The best order of 5 unequal ions in a linear harmonic trap

5 classical particles move on the x axis: 2 of kind A (charge q = 1, trap energy 0.5x²), 2 of kind B (charge q = 4, trap energy 2x²) and 1 of kind C (charge q = 9, trap energy 4.5x²). A pair at distance r adds qq′/r. Find the order in the ground state, and enclose its energy E₀.

Bounds, including the cost of other orders, are rounded outwards (lower ones down, upper ones up), and the closest rival's energy down and its slack up. Percentages come from the printed bounds.

Clusters first. Write each trap energy as kx²/2. The k total 19, so Lagrange's identity bounds the trap energy below by Σ_pairs kk′r²/38, and each pair can be minimized alone.
pair | number | energy | best r | minimum
AA | 1 | (1/38)r² + 1/r | 2.668 | 0.5621
AB | 4 | (2/19)r² + 4/r | 2.668 | 2.2485
AC | 2 | (9/38)r² + 9/r | 2.668 | 5.0592
BB | 1 | (8/19)r² + 16/r | 2.668 | 8.9941
BC | 2 | (18/19)r² + 36/r | 2.668 | 20.2368
So E₀ ≥ 69.14. The sum of a triple's three such pair energies has the minimum (certified as below) ABA 5.360 (×2), ACA 11.018 (×1), ABB 14.453 (×2), ACB 28.731 (×4), BCB 53.672 (×1). Each pair lies in 3 triples, and dividing the total by 3 gives E₀ ≥ 73.08. The 5 clusters of 4, divided by 3, give 77.03.

In a fixed order each pair energy is convex in x′ − x, so it lies above its tangent at trial positions, a constant force qq′/r². The particles then decouple. With G the net force on one from the others, minimizing kx²/2 − Gx gives E ≥ E_trial − Σ (kx − G)²/(2k) for that whole order. Take ABCBA at −3.3, −2, 0, 2, 3.3. For each later particle, a row gives the distance, the pair energy and the force on that particle.
A₁ | 1.3, 3.077, 2.367 | 3.3, 2.727, 0.826 | 5.3, 0.755, 0.142 | 6.6, 0.152, 0.023
B₂ | 2, 18, 9 | 4, 4, 1 | 5.3, 0.755, 0.142
C₃ | 2, 18, 9 | 3.3, 2.727, 0.826
B₄ | 1.3, 3.077, 2.367
particle | G | kx | slack
A₁ | −3.358 | −3.3 | 0.0017
B₂ | −7.775 | −8 | 0.0063
C₃ | 0 | 0 | 0
B₄ | 7.775 | 8 | 0.0063
A₅ | 3.358 | 3.3 | 0.0017
The rows' pair energies sum to 6.711 + 22.755 + 20.727 + 3.077, and the trap adds 26.890. The minimum for ABCBA is therefore in [80.143, 80.160].

trial for ABCBA | lower | upper | gap/E₀
equal spacing 1.7 from −3.4, matched to the equilibrium | 72.3 | 81.9 | 12%
equilibrium rounded to 0.1 | 80.143 | 80.160 | 0.021%
equilibrium rounded to 0.01 | 80.1555 | 80.1567 | 0.0015%
equilibrium rounded to 0.001 | 80.1564530 | 80.1564543 | 1.6×10⁻⁶%
Measured from the final upper bound, the cluster bounds leave 14%, 8.8% and 3.9%.

The closest rival, AABCB, taken at −3.5, −2.7, −1.6, 0.3, 2.4, has the unbalanced forces 0.0913, −0.1971, −0.1585, 0.7323, −0.168, so it can't go below its energy less its slack, 80.727 − 0.061 = 80.666. Certifying all 16 orders (up to reflection) at their equilibria, in interval arithmetic, took 0.02 s.
rank | order | spacings | E, at least
1 | ABCBA | 1.32, 1.99, 1.99, 1.32 | 80.1564540
2 | AABCB | 0.78, 1.11, 1.92, 2.08 | 80.716
3 | ABCAB | 1.31, 1.98, 1.43, 1.09 | 80.822
4 | ABACB | 1.29, 1.03, 1.39, 2.07 | 81.013
5 | AACBB | 0.82, 1.60, 1.89, 1.54 | 81.091
6 | ABBCA | 1.29, 1.47, 1.88, 1.85 | 81.32
7 | BACAB | 1.08, 1.42, 1.42, 1.08 | 81.49
8 | BAACB | 1.01, 0.59, 1.34, 2.06 | 81.95
9 | ACBAB | 1.85, 1.86, 0.97, 1.02 | 82.17
10 | ACABB | 1.84, 1.35, 0.97, 1.51 | 82.19
11 | AABBC | 0.77, 1.09, 1.41, 1.88 | 82.73
12 | ABBAC | 1.28, 1.44, 0.96, 1.36 | 83.13
13 | ABABC | 1.27, 0.97, 0.94, 1.86 | 83.22
14 | BABAC | 1.01, 0.95, 0.95, 1.35 | 84.02
15 | BAABC | 0.97, 0.55, 0.90, 1.85 | 84.28
16 | BBAAC | 1.49, 0.90, 0.55, 1.30 | 84.33
The first equilibrium's energy is at most 80.1564541. So 80.1564540 ≤ E₀ ≤ 80.1564541, and the ground state is ABCBA. Any inequivalent order costs at least 0.55 more, about 0.69% of E₀.